Bounds on the magnetization curve of the mixed-spin (1/2, 1) Heisenberg antiferromagnet on a bond-depleted dice lattice, J = (1, 1, 1)

Spins 1/2 (A, B and C sites) and 1 (D sites) sit on an infinite dice lattice with 1/6 of its bonds removed. Its 2D cell has nine sites (A1, A2, B1 to B3, C, D1 to D3), and C(−1,1) is C shifted by (−1,1) cells. Each cell's 15 bonds form three symmetry classes:
class 1, J₁ = 1: B1–C(−1,1), B2–C, B3–C (making three-arm stars)
class 2, J₂ = 1: A1–B1, A1–B2, A1–B3(0,1), A2–B1, A2–B2(−1,0), A2–B3 (making a connected net)
class 3, J₃ = 1: A1–D1, A1–D2, A1–D3(0,1), A2–D1(−1,0), A2–D2, A2–D3 (making a connected net)
H = Σ J Sᵢ·Sⱼ − h Σ Sᶻᵢ counts each bond once, with ħ = 1. Bound the ground-state energy per site e at every h ≥ 0, and the field h* at which all spins become polarized.

Decimal bounds and ranges are rounded outwards (lower ends down, upper ends up). Gaps and the trial energy's size come from the rounded bounds.

Let c₁, c₂, c₃ be the mean of ⟨S·S⟩ over each class, and m that of ⟨Sᶻ⟩, which by site letter is m = (2/9)m(A) + (1/3)m(B) + (1/9)m(C) + (1/3)m(D). Then e = (1/3)c₁ + (2/3)c₂ + (2/3)c₃ − hm. A piece with total spin T has Tᶻ ≤ T, so any rising line under its levels, plotted against T, is an operator inequality in Tᶻ. Averaged over the piece's symmetry copies, it holds for these means in any state. S₁, S₂, … are a piece's spins as listed, and a sum of spins shares its letter with its quantum number.

The bond B1–C(−1,1) has levels −3/4, 1/4 at T = 0, 1, so c₁ ≥ max[−3/4, m(B) + m(C) − 3/4].
The bond A1–B1 likewise gives c₂ ≥ max[−3/4, m(A) + m(B) − 3/4].
The bond A1–D1 has levels −1, 1/2 at T = 1/2, 3/2, so c₃ ≥ max[−1, (3/2)m(A) + (3/2)m(D) − 7/4].
(a) On the six-arm star {A1, B1, B2, B3(0,1), D1, D2, D3(0,1)}, K = S₂+…+S₇ and T = S₁+K give S₁·K = (1/2)T(T+1) − (1/2)K(K+1) − 3/8. Its lowest level for each T is −3/4, −5/4, −7/4, −9/4, −11/4, 9/4 at T = 0, 1, 2, 3, 4, 5, and Tᶻ averages to m(A) + 3m(B) + 3m(D). So
  3c₂ + 3c₃ ≥ max[−11/4, 5m(A) + 15m(B) + 15m(D) − 91/4].
(b) On the three-arm star {A1, B1, D1, D2}, K = S₂+S₃+S₄ and T = S₁+K give S₁·K = (1/2)T(T+1) − (1/2)K(K+1) − 3/8. Its lowest level for each T is −3/4, −5/4, −7/4, 5/4 at T = 0, 1, 2, 3, and Tᶻ averages to m(A) + m(B) + 2m(D). So
  c₂ + 2c₃ ≥ max[−7/4, 3m(A) + 3m(B) + 6m(D) − 31/4].
(c) On the three-arm star {C, B2, B3, B1(1,−1)}, K = S₂+S₃+S₄ and T = S₁+K give S₁·K = (1/2)T(T+1) − (1/2)K(K+1) − 3/8. Its lowest level for each T is −3/4, −5/4, 3/4 at T = 0, 1, 2, and Tᶻ averages to 3m(B) + m(C). So
  3c₁ ≥ max[−5/4, 6m(B) + 2m(C) − 13/4].
(d) The three-arm star {A1, B1, B2, B3(0,1)} has the levels of (c), and Tᶻ averages to m(A) + 3m(B). So
  3c₂ ≥ max[−5/4, 2m(A) + 6m(B) − 13/4].

Minimizing e under these, with c₁ ≤ 1/4, c₂ ≤ 1/4, c₃ ≤ 1/2, |m(A)| ≤ 1/2, |m(B)| ≤ 1/2, |m(C)| ≤ 1/2 and |m(D)| ≤ 1, gives a broken line:
h | optimal c₁, c₂, c₃ | optimal m(A), m(B), m(C), m(D) | e ≥
0 to 12/5 | −5/12, −5/12, −1/2 | −1/9, 1/3, 0, 17/18 | −3/4 − (65/162)h
12/5 to 3 | −11/36, −5/12, −1/2 | −1/12, 13/36, 1/12, 11/12 | −77/108 − (5/12)h
3 to 11/2 | 1/9, −5/12, −1/2 | −1/12, 13/36, 1/2, 11/12 | −31/54 − (25/54)h
11/2 to 57/10 | 1/12, −5/12, −1/3 | 0, 1/3, 1/2, 17/18 | −17/36 − (13/27)h
above 57/10 | 1/4, 1/4, 1/2 | 1/2, 1/2, 1/2, 1 | 7/12 − (2/3)h
As e is concave in h, and its slope is at least −2/3, only the corners need proof, each by a positive combination of the inequalities:
  h = 0: e = (2/3)(c₂ + c₃) + (1/3)c₁ ≥ −11/18 − 5/36 = −3/4
  h = 12/5: e = (2/15)(c₁ − m(B) − m(C)) + (4/45)(2c₃ − 3m(A) − 3m(D)) + (14/45)(c₂ + c₃) + (4/45)(c₂ + 2c₃ − 3m(A) − 3m(B) − 6m(D)) + (1/15)(3c₁ − 6m(B) − 2m(C)) + (4/15)c₂ ≥ −1/10 − 14/45 − 77/270 − 31/45 − 13/60 − 1/9 = −185/108
  h = 3: e = (1/3)(c₁ − m(B) − m(C)) + (1/18)(2c₃ − 3m(A) − 3m(D)) + (5/18)(c₂ + c₃) + (5/36)(c₂ + 2c₃ − 3m(A) − 3m(B) − 6m(D)) + (1/8)c₂ + (1/24)(3c₂ − 2m(A) − 6m(B)) ≥ −1/4 − 7/36 − 55/216 − 155/144 − 5/96 − 13/96 = −53/27
  h = 11/2: e = (5/18)(−m(C)) + (1/3)(c₁ − m(B) − m(C)) + (1/18)(2c₃ − 3m(A) − 3m(D)) + (5/18)(c₂ + 2c₃ − 3m(A) − 3m(B) − 6m(D)) + (1/18)c₂ + (1/9)(3c₂ − 2m(A) − 6m(B)) ≥ −5/36 − 1/4 − 7/36 − 155/72 − 5/216 − 13/36 = −337/108
  h = 57/10: e = (3/10)(−m(C)) + (1/3)(c₁ − m(B) − m(C)) + (1/15)(c₂ − m(A) − m(B)) + (1/30)(2c₃ − 3m(A) − 3m(D)) + (3/10)(c₂ + 2c₃ − 3m(A) − 3m(B) − 6m(D)) + (1/10)(3c₂ − 2m(A) − 6m(B)) ≥ −3/20 − 1/4 − 1/20 − 7/60 − 93/40 − 13/40 = −193/60

Trial states give upper bounds. In the cone state the spins have azimuth 0° at A1, 0° at A2, 180° at B1, 180° at B2, 180° at B3, 0° at C, 180° at D1, 180° at D2, 180° at D3 in every cell, and one polar angle θ. So e ≤ −(7/12) sin²θ + (7/12) cos²θ − (2/3)h cos θ, which is least at cos θ = (2/7)h, up to 1.
State 1 has A1, A2 and C down and the rest up: c₁ = −1/4, c₂ = −1/4, c₃ = −1/2 and m = 1/3, so e ≤ −7/12 − (1/3)h.
State 2 has A1 and A2 down and the rest up: c₁ = 1/4, c₂ = −1/4, c₃ = −1/2 and m = 4/9, so e ≤ −5/12 − (4/9)h.
State 3 has all spins up: c₁ = 1/4, c₂ = 1/4, c₃ = 1/2 and m = 2/3, so e ≤ 7/12 − (2/3)h.

The pieces are added one at a time below. Gaps are relative to 0.583, the size of the trial energy at h = 0. The last column is what the inequalities allow once e is at most the trial energy, before that is rounded.
h | e ≥ from bonds | with (a) | with (b) | with (c) | with (d) | e ≤ | gap | m over its saturated value
0 | −1.417 | −0.862 | −0.862 | −0.750 | −0.750 | −0.583 (state 1) | 29% | ≤ 0.69
1 | −1.750 | −1.252 | −1.232 | −1.158 | −1.152 | −0.916 (state 1) | 40% | 0.25 to 0.74
2 | −2.084 | −1.642 | −1.602 | −1.565 | −1.553 | −1.305 (state 2) | 43% | 0.41 to 0.78
3 | −2.417 | −2.033 | −1.973 | −1.973 | −1.963 | −1.750 (state 2) | 37% | 0.50 to 0.82
4 | −2.862 | −2.520 | −2.454 | −2.454 | −2.426 | −2.194 (state 2) | 40% | 0.54 to 0.91
5 | −3.306 | −3.007 | −2.936 | −2.936 | −2.889 | −2.750 (state 3) | 24% | 0.60 to 1.00

Above h = 57/10 the lower bound equals the polarized state's energy, so h* ≤ 57/10. The cone is lower than that state up to h = 7/2. Small tilts εu, with u = 9, 9, −2, −2, −2, 1, −2, −2, −2 on A1, A2, B1, B2, B3, C, D1, D2, D3, do better. As Σ(uᵢ − uⱼ)² is 27, 726 and 726 by class, they change a cell's energy by ε²/2 times hΣSᵢuᵢ² − ΣJSᵢSⱼ(uᵢ − uⱼ)² = (199/2)h − 2205/4, which is negative for h < 2205/398. So 5.540 ≤ h* ≤ 5.700.